A particle in a wavy disc with the harmonics 1 and 6

A hard wall follows (1.25ρ cos t, ρ sin t), with ρ = 1 + 0.4 cos t + 0.02 cos 6t. Bound the lowest eigenvalue λ of the continuum −∇² inside.

Bounds, including those on the sums u and v, are rounded outwards (lower ones down, upper ones up). Percentages come from the printed bounds.

The area is 1.35025π, so Faber–Krahn gives λ ≥ 4.283. In polar coordinates, these two sums solve −∇²ψ = k²ψ exactly, for k = 2.06 and 2.12:

u = J₀(2.06r) + 0.93 J₁(2.06r) cos θ + 0.48 J₂(2.06r) cos 2θ + 0.33 J₃(2.06r) cos 3θ − 0.72 J₄(2.06r) cos 4θ + 1.9 J₅(2.06r) cos 5θ − 0.43 J₆(2.06r) cos 6θ
v = J₀(2.12r) + 1.1 J₁(2.12r) cos θ + 0.44 J₂(2.12r) cos 2θ + 0.51 J₃(2.12r) cos 3θ − J₄(2.12r) cos 4θ + 2.4 J₅(2.12r) cos 5θ − 1.1 J₆(2.12r) cos 6θ

Along the part of the wall that symmetry doesn't repeat, with each term rounded to three decimals and left out if that gives zero:

t | r, θ | u on the wall | v on the wall
0° | 1.775, 0.0° | −0.396 + 0.067 + 0.209 + 0.134 − 0.165 + 0.181 − 0.014 = 0.016 | −0.402 + 0.031 + 0.183 + 0.212 − 0.245 + 0.254 − 0.040 = −0.007
15° | 1.712, 12.1° | −0.384 + 0.115 + 0.199 + 0.104 − 0.100 + 0.078 − 0.003 = 0.009 | −0.394 + 0.090 + 0.177 + 0.165 − 0.149 + 0.109 − 0.010 = −0.012
30° | 1.582, 24.8° | −0.335 + 0.201 + 0.150 + 0.031 + 0.019 − 0.064 + 0.006 = 0.008 | −0.355 + 0.198 + 0.135 + 0.050 + 0.029 − 0.091 + 0.019 = −0.015
45° | 1.452, 38.7° | −0.257 + 0.249 + 0.051 − 0.044 + 0.085 − 0.079 + 0.003 = 0.008 | −0.285 + 0.266 + 0.047 − 0.072 + 0.129 − 0.112 + 0.009 = −0.018
60° | 1.303, 54.2° | −0.135 + 0.243 − 0.071 − 0.079 + 0.054 + 0.001 − 0.002 = 0.011 | −0.169 + 0.272 − 0.066 − 0.129 + 0.082 + 0.001 − 0.007 = −0.016
75° | 1.124, 71.5° | 0.047 + 0.159 − 0.160 − 0.050 − 0.011 + 0.026 = 0.011 | 0.011 + 0.183 − 0.150 − 0.082 − 0.017 + 0.038 − 0.001 = −0.018
90° | 0.980, 90.0° | 0.213 − 0.171 − 0.025 + 0.001 = 0.018 | 0.179 − 0.163 − 0.039 + 0.002 = −0.021
105° | 0.913, 108.5° | 0.293 − 0.172 − 0.125 + 0.030 − 0.005 − 0.010 = 0.011 | 0.261 − 0.203 − 0.119 + 0.050 − 0.008 − 0.014 = −0.033
120° | 0.876, 125.8° | 0.338 − 0.317 − 0.046 + 0.031 + 0.013 = 0.019 | 0.307 − 0.375 − 0.044 + 0.052 + 0.021 − 0.001 = −0.040
135° | 0.812, 141.3° | 0.414 − 0.418 + 0.029 + 0.012 + 0.012 + 0.006 = 0.055 | 0.386 − 0.497 + 0.028 + 0.020 + 0.018 + 0.008 = −0.037
150° | 0.756, 155.2° | 0.480 − 0.477 + 0.077 − 0.006 + 0.002 + 0.002 = 0.078 | 0.454 − 0.569 + 0.073 − 0.010 + 0.002 + 0.003 = −0.047
165° | 0.758, 167.9° | 0.478 − 0.514 + 0.108 − 0.018 − 0.007 − 0.002 = 0.045 | 0.452 − 0.614 + 0.104 − 0.030 − 0.010 − 0.003 = −0.101
180° | 0.775, 180.0° | 0.457 − 0.530 + 0.123 − 0.024 − 0.011 − 0.005 = 0.010 | 0.431 − 0.631 + 0.118 − 0.040 − 0.017 − 0.007 = −0.146

A fine grid with a bound on the second derivative proves u ≥ 0.0073 and v ≤ −0.0069 on the whole wall. As v(0) = 1, a nodal domain of v lies inside, so λ ≤ 2.12² = 4.4944. If u were negative somewhere inside, that nodal domain would have the level 2.06², and so by Faber–Krahn an area of at least 1.362π. The area 1.35025π is too small. So u is positive, and by Barta λ ≥ 2.06² = 4.2436, which falls short of the first bound. Linear programs for the coefficients, which must leave a margin for the gaps in the grid, give:

highest order | lower | upper | gap/upper | time
0 | 1.83 | none found | – | 0.2 s
1 | 3.14 | 6.03 | 48% | 0.4 s
2 | 4.04 | 4.58 | 12% | 0.5 s
4 | 4.17 | 4.50 | 7.3% | 0.6 s
7 | 4.300 | 4.381 | 1.8% | 0.9 s
11 | 4.327 | 4.364 | 0.85% | 1.3 s
17 | 4.328 | 4.363 | 0.80% | 1.9 s

The best lower bound, 4.328, beats Faber–Krahn by 1.1%.